Consistent marginals for a spin-(½, 2, 1) Heisenberg strip with three sites, one square and four pentagons per cell

Each cell n ∈ ℤ has spins aₙ, bₙ and cₙ of lengths ½, 2 and 1 (ħ = 1), and

H = Σₙ [aₙ·bₙ + aₙ·cₙ + cₙ·bₙ₊₁ + bₙ·aₙ₊₁ + cₙ·cₙ₊₁].

Bound the ground-state energy per cell, e, by requiring a cluster's density matrix to look translation invariant.

Gaps and percentages come from the printed, rounded numbers.

On the consecutive sites b₁, c₁, a₂, b₂, c₂ (written b₁…c₂), sharing each term equally among its copies gives

K = a₂·b₂ + a₂·c₂ + c₁·b₂ + b₁·a₂ + c₁·c₂,

whose translates add up to H. The lowest sectors of K begin at −5.837 for total spin 3/2 (16 multiplets), −6.385 for 5/2 (17) and −6.941 for 7/2 (14). So e ≥ −6.941 (bounds are verified and rounded outwards). Averaged over translations, the true state has the same reduced density matrix (marginal) on b₁c₁ and b₂c₂, and minimizing ⟨K⟩ under that condition raises the bound to −5.509. To see what matters, each row below requires one more operator to have the same mean on all its copies in the cluster. Each was picked for its gain and simplicity, from up to 13 tried at that step.

operator | copies' means in the previous optimal density matrix | e ≥ | part of the full gain so far
bₙ·cₙ | −1.52, 2.00 | −5.551 | 97%
(bₙ·cₙ)² | 3.59, 2.35 | −5.509 | 100%

The multipliers of these conditions add terms that cancel between translates. Rounded, they give the certificate

K′ = a₂·b₂ + a₂·c₂ + c₁·b₂ + b₁·a₂ + c₁·c₂ − 0.5 b₁·c₁ + 0.5 b₂·c₂.

The multiplier of (bₙ·cₙ)² rounds to zero. The lowest sectors of K′ begin at −5.565 for total spin 3/2, −5.597 for 5/2 and −5.439 for 7/2. So e ≥ −5.597. The last row's −5.509 uses the multipliers before rounding, in a separate certificate.

Matrix-product states of bond dimension χ give e ≤ −4.725 (χ = 2), −5.111 (χ = 4), −5.267 (χ = 8), −5.300 (χ = 16) and −5.306 (χ = 32). The best product state found has −4.000, so the correlation energy is about 1.306. The table's three lower bounds impose no condition, equal means for the terms of H, and equal marginals. The gap from the third to −5.306 is given relative to the correlation energy.

best cluster tried of each length | states | no condition | terms of H | marginals | gap | time
b₁…c₂ | 450 | −6.941 | −6.941 | −5.509 | 16% | 0.3 s
a₁…c₂ | 900 | −6.724 | −6.476 | −5.490 | 14% | 0.5 s
c₁…c₃ | 2700 | −6.122 | −5.820 | −5.374 | 5.2% | 1 s
c₁…a₄ | 5400 | −6.330 | −5.820 | −5.354 | 3.7% | 2 s

Hence −5.354 ≤ e ≤ −5.306. The lower bound comes from the marginals on c₁…a₄, by a separate certificate that is not printed. On c₁…a₄, operators outside H close 91% of the gap left at −5.820.

uncertified mean | optimum on 5 spins | on 8 | trial state
aₙ·bₙ | −0.898 | −0.930 | −0.978
aₙ·cₙ | −0.379 | −0.296 | −0.234
cₙ·bₙ₊₁ | −2.521 | −2.674 | −2.674
bₙ·aₙ₊₁ | −0.867 | −0.838 | −0.834
cₙ·cₙ₊₁ | −0.843 | −0.616 | −0.587
bₙ·cₙ | 0.616 | 0.702 | 0.658
(bₙ·cₙ)² | 3.445 | 3.496 | 3.540

The optimum has entropy 3.81 bits on b₁…c₂ but 3.82 on b₁c₁, a drop that no translation-invariant state can have. On c₁…a₄ the drop is 0.077 bits.